Bazley against Temple for masses 3/2, 1 and 10 and charges −1, −1 and 6

In the 3D continuum (ħ = 1), three particles with masses 3/2, 1 and 10 and charges −1, −1 and 6 have
H = p₁²/3 + p₂²/2 + p₃²/20 + 1/r₁₂ − 6/r₁₃ − 6/r₂₃.
E is the bottom of the spectrum at zero total momentum.

Final and intermediate bounds are rounded outwards (lower ones down, upper ones up), with the masses around a fixed centre rounded up. Gaps come from the printed bounds.

1. Bazley's projection. Since p₃² = (p₁ + p₂)² = p₁²/3 − p₂²/2 + (3/2)((2/3)p₁ + p₂)², the kinetic energy is at least that of masses 10/7 and 1.06 around a fixed centre. Without 1/r₁₂ the ground state is exp(−60r₁₃/7 − 6.36r₂₃), at −180/7 − 19.08 = −7839/175, and the next level is 14.31 higher. That alone gives E ≥ −44.795. The bare ground state has ⟨r₁₂⟩ = 3/(120/7) + 3/12.72 − (3·(60/7)² + 7·(60/7)·6.36 + 3·6.36²)/(2·(2613/175)³) ≤ 0.3023, so by Cauchy–Schwarz 1/r₁₂ is at least 1/0.3023 times its projector. That lifts this one state and leaves the next level where it is.
E ≥ −7839/175 + min(1/0.3023, 14.31) ≥ −41.487. It also shows that H's second level is at least −30.485.

2. Unscreened exponents. For ψ = exp(−7.83r₁₃ − 5.45r₂₃),
Hψ/ψ = −39.83812 + 0.003/r₁₃ − 0.005/r₂₃ + 1/r₁₂ − 4.26735·cos θ, with θ the angle at 3.
1/r₁₃ has mean and standard deviation 7.83, and 1/r₂₃ has 5.45; cos θ has mean 0 and variance 1/3. These are independent. Particle 2's cloud has the potential 1/r − (5.45 + 1/r)e^(−10.9r), and ⟨1/r₁₂²⟩ = ∫k dk/((1 + k²/245.2356)(1 + k²/118.81))².
⟨1/r₁₂⟩ = 7.83·5.45·(7.83² + 3·7.83·5.45 + 5.45²)/13.28³ ≈ 3.9909052
⟨1/r₁₂²⟩ = 2·42.6735²·91.0114/31.6064² − 8·42.6735⁴·ln(7.83/5.45)/31.6064³ ≈ 27.357556, so Var(1/r₁₂) ≈ 11.4302
⟨1/(r₁₂r₁₃)⟩ = 7.83²·5.45·18.73/13.28² ≈ 35.486376, so their covariance is about 4.23759
⟨1/(r₁₂r₂₃)⟩ = 5.45²·7.83·21.11/13.28² ≈ 27.838565, so their covariance is about 6.08813
⟨cos θ/r₁₂⟩ = 42.6735²/13.28³ ≈ 0.777539
H's mean is −39.83812 + 0.003·7.83 − 0.005·5.45 + 3.9909052, between −35.851 and −35.850, so E ≤ −35.850. Its variance, about (0.003·7.83)² + (0.005·5.45)² + 4.26735²/3 + 11.4302 + 0.006·4.23759 − 0.01·6.08813 − 8.5347·0.777539, is at most 10.84.
Temple's inequality, mean − variance/(second level − mean), gives E ≥ −35.851 − 10.84/(35.850 − 30.485) ≥ −37.872.

3. Screened exponents. For ψ = exp(−7.6r₁₃ − 5r₂₃),
Hψ/ψ = −53837/1500 − 13/(75r₁₃) − 0.5/r₂₃ + 1/r₁₂ − 3.8·cos θ.
1/r₁₃ has mean and standard deviation 7.6, and 1/r₂₃ has 5.
⟨1/r₁₂⟩ = 7.6·5·(7.6² + 3·7.6·5 + 5²)/12.6³ ≈ 3.73774
⟨1/r₁₂²⟩ = 2·38²·82.76/32.76² − 8·38⁴·ln(7.6/5)/32.76³ ≈ 24.0468, so Var(1/r₁₂) ≈ 10.076
⟨1/(r₁₂r₁₃)⟩ = 7.6²·5·17.6/12.6² ≈ 32.0161, so their covariance is about 3.6093
⟨1/(r₁₂r₂₃)⟩ = 5²·7.6·20.2/12.6² ≈ 24.1749, so their covariance is about 5.4862
⟨cos θ/r₁₂⟩ = 38²/12.6³ ≈ 0.72186
H's mean is −53837/1500 − (13/75)·7.6 − 0.5·5 + 3.73774, between −35.971 and −35.970, so E ≤ −35.970. Its variance, about ((13/75)·7.6)² + (0.5·5)² + 3.8²/3 + 10.076 − (26/75)·3.6093 − 5.4862 − 7.6·0.72186, is at most 10.66.
Temple's inequality gives E ≥ −35.971 − 10.66/(35.970 − 30.485) ≥ −37.915.

4. Retuned exponents, aimed at Temple's bound. For ψ = exp(−7.73r₁₃ − 5.2r₂₃),
Hψ/ψ = −22666367/600000 − 221/(3000r₁₃) − 0.28/r₂₃ + 1/r₁₂ − 4.0196·cos θ.
1/r₁₃ has mean and standard deviation 7.73, and 1/r₂₃ has 5.2.
⟨1/r₁₂⟩ = 7.73·5.2·(7.73² + 3·7.73·5.2 + 5.2²)/12.93³ ≈ 3.856169
⟨1/r₁₂²⟩ = 2·40.196²·86.7929/32.7129² − 8·40.196⁴·ln(7.73/5.2)/32.7129³ ≈ 25.57293, so Var(1/r₁₂) ≈ 10.7029
⟨1/(r₁₂r₁₃)⟩ = 7.73²·5.2·18.13/12.93² ≈ 33.69482, so their covariance is about 3.88663
⟨1/(r₁₂r₂₃)⟩ = 5.2²·7.73·20.66/12.93² ≈ 25.82971, so their covariance is about 5.77763
⟨cos θ/r₁₂⟩ = 40.196²/12.93³ ≈ 0.747429
H's mean is −22666367/600000 − (221/3000)·7.73 − 0.28·5.2 + 3.856169, between −35.947 and −35.946, so E ≤ −35.946. Its variance, about ((221/3000)·7.73)² + (0.28·5.2)² + 4.0196²/3 + 10.7029 − (221/1500)·3.88663 − 0.56·5.77763 − 8.0392·0.747429, is at most 8.716.
Temple's inequality gives E ≥ −35.947 − 8.716/(35.946 − 30.485) ≥ −37.544.

Result: −37.544 ≤ E ≤ −35.970. Relative to the trial state's total binding, 35.970, the gaps are 24.5% (no repulsion), 15.3% (Bazley), 5.3% (Temple, unscreened exponents), 5.4% (Temple, screened exponents) and 4.4% (Temple, retuned exponents). A large basis gives −36.030 (uncertified), 1.514 above the lower bound and 0.06 below the upper. By Eckart's inequality, the ground state's weight in exp(−7.6r₁₃ − 5r₂₃) is at least (35.970 − 30.485)/(37.544 − 30.485) ≥ 0.77.

Second case. Three particles with masses 3/2, 1 and 10 and charges −1/2, −1 and 6 have
H = p₁²/3 + p₂²/2 + p₃²/20 + 1/(2r₁₂) − 3/r₁₃ − 6/r₂₃.

1. Bazley's projection. Since p₃² = (p₁ + p₂)² = −p₁²/3 + p₂²/4 + (3/4)((4/3)p₁ + p₂)², the kinetic energy is at least that of masses 1.58 and 0.976 around a fixed centre. Without 1/(2r₁₂) the ground state is exp(−4.74r₁₃ − 5.856r₂₃), at −7.11 − 17.568 = −24.678, and the next level is 5.3325 higher. That alone gives E ≥ −24.678. The bare ground state has ⟨r₁₂⟩ = 3/9.48 + 3/11.712 − (3·4.74² + 7·4.74·5.856 + 3·5.856²)/(2·10.596³) ≤ 0.4194, so by Cauchy–Schwarz 1/(2r₁₂) is at least (1/2)/0.4194 times its projector.
E ≥ −24.678 + min((1/2)/0.4194, 5.3325) ≥ −23.486. It also shows that H's second level is at least −19.346.

2. Unscreened exponents. For ψ = exp(−3.91r₁₃ − 5.45r₂₃),
Hψ/ψ = −1664761/75000 − 7/(3000r₁₃) − 0.005/r₂₃ + 1/(2r₁₂) − 2.13095·cos θ, with θ the angle at 3.
1/r₁₃ has mean and standard deviation 3.91, and 1/r₂₃ has 5.45; cos θ has mean 0 and variance 1/3. These are independent. Particle 2's cloud has the potential 1/r − (5.45 + 1/r)e^(−10.9r), and ⟨1/r₁₂²⟩ = ∫k dk/((1 + k²/61.1524)(1 + k²/118.81))².
⟨1/r₁₂⟩ = 3.91·5.45·(3.91² + 3·3.91·5.45 + 5.45²)/9.36³ ≈ 2.83041
⟨1/r₁₂²⟩ = 2·21.3095²·44.9906/14.4144² − 8·21.3095⁴·ln(5.45/3.91)/14.4144³ ≈ 13.7466, so Var(1/r₁₂) ≈ 5.7354
⟨1/(r₁₂r₁₃)⟩ = 3.91²·5.45·14.81/9.36² ≈ 14.0849, so their covariance is about 3.0180
⟨1/(r₁₂r₂₃)⟩ = 5.45²·3.91·13.27/9.36² ≈ 17.5909, so their covariance is about 2.1652
⟨cos θ/r₁₂⟩ = 21.3095²/9.36³ ≈ 0.55376
H's mean is −1664761/75000 − (7/3000)·3.91 − 0.005·5.45 + (1/2)·2.83041, between −20.818 and −20.817, so E ≤ −20.817. Its variance, about ((7/3000)·3.91)² + (0.005·5.45)² + 2.13095²/3 + (1/4)·5.7354 − (7/3000)·3.0180 − 0.005·2.1652 − 2.13095·0.55376, is at most 1.751.
Temple's inequality, mean − variance/(second level − mean), gives E ≥ −20.818 − 1.751/(20.817 − 19.346) ≥ −22.009.

3. Screened exponents. For ψ = exp(−3.6r₁₃ − 5.4r₂₃),
Hψ/ψ = −21.006 − 0.24/r₁₃ − 0.06/r₂₃ + 1/(2r₁₂) − 1.944·cos θ.
1/r₁₃ has mean and standard deviation 3.6, and 1/r₂₃ has 5.4.
⟨1/r₁₂⟩ = 3.6·5.4·(3.6² + 3·3.6·5.4 + 5.4²)/9³ = 2.6784
⟨1/r₁₂²⟩ = 2·19.44²·42.12/16.2² − 8·19.44⁴·ln(5.4/3.6)/16.2³ ≈ 12.3415, so Var(1/r₁₂) ≈ 5.1677
⟨1/(r₁₂r₁₃)⟩ = 3.6²·5.4·14.4/9² = 12.4416, so their covariance is about 2.7994
⟨1/(r₁₂r₂₃)⟩ = 5.4²·3.6·12.6/9² = 16.3296, so their covariance is about 1.8662
⟨cos θ/r₁₂⟩ = 19.44²/9³ = 0.5184
H's mean is −21.006 − 0.24·3.6 − 0.06·5.4 + (1/2)·2.6784, between −20.855 and −20.854, so E ≤ −20.854. Its variance, about (0.24·3.6)² + (0.06·5.4)² + 1.944²/3 + (1/4)·5.1677 − 0.24·2.7994 − 0.06·1.8662 − 1.944·0.5184, is at most 1.612.
Temple's inequality gives E ≥ −20.855 − 1.612/(20.854 − 19.346) ≥ −21.924.

4. Retuned exponents, aimed at Temple's bound. For ψ = exp(−3.74r₁₃ − 5.42r₂₃),
Hψ/ψ = −40348/1875 − 199/(1500r₁₃) − 0.038/r₂₃ + 1/(2r₁₂) − 2.02708·cos θ.
1/r₁₃ has mean and standard deviation 3.74, and 1/r₂₃ has 5.42.
⟨1/r₁₂⟩ = 3.74·5.42·(3.74² + 3·3.74·5.42 + 5.42²)/9.16³ ≈ 2.74760
⟨1/r₁₂²⟩ = 2·20.2708²·43.364/15.3888² − 8·20.2708⁴·ln(5.42/3.74)/15.3888³ ≈ 12.9710, so Var(1/r₁₂) ≈ 5.4217
⟨1/(r₁₂r₁₃)⟩ = 3.74²·5.42·14.58/9.16² ≈ 13.1737, so their covariance is about 2.8977
⟨1/(r₁₂r₂₃)⟩ = 5.42²·3.74·12.9/9.16² ≈ 16.8915, so their covariance is about 1.9995
⟨cos θ/r₁₂⟩ = 20.2708²/9.16³ ≈ 0.53463
H's mean is −40348/1875 − (199/1500)·3.74 − 0.038·5.42 + (1/2)·2.74760, between −20.848 and −20.847, so E ≤ −20.847. Its variance, about ((199/1500)·3.74)² + (0.038·5.42)² + 2.02708²/3 + (1/4)·5.4217 − (199/1500)·2.8977 − 0.038·1.9995 − 2.02708·0.53463, is at most 1.470.
Temple's inequality gives E ≥ −20.848 − 1.470/(20.847 − 19.346) ≥ −21.828.

Result: −21.828 ≤ E ≤ −20.854. Relative to the trial state's total binding, 20.854, the gaps are 18.3% (no repulsion), 12.6% (Bazley), 5.5% (Temple, unscreened exponents), 5.1% (Temple, screened exponents) and 4.7% (Temple, retuned exponents). A large basis gives −20.880 (uncertified). By Eckart's inequality, the ground state's weight in exp(−3.6r₁₃ − 5.4r₂₃) is at least (20.854 − 19.346)/(21.828 − 19.346) ≥ 0.60.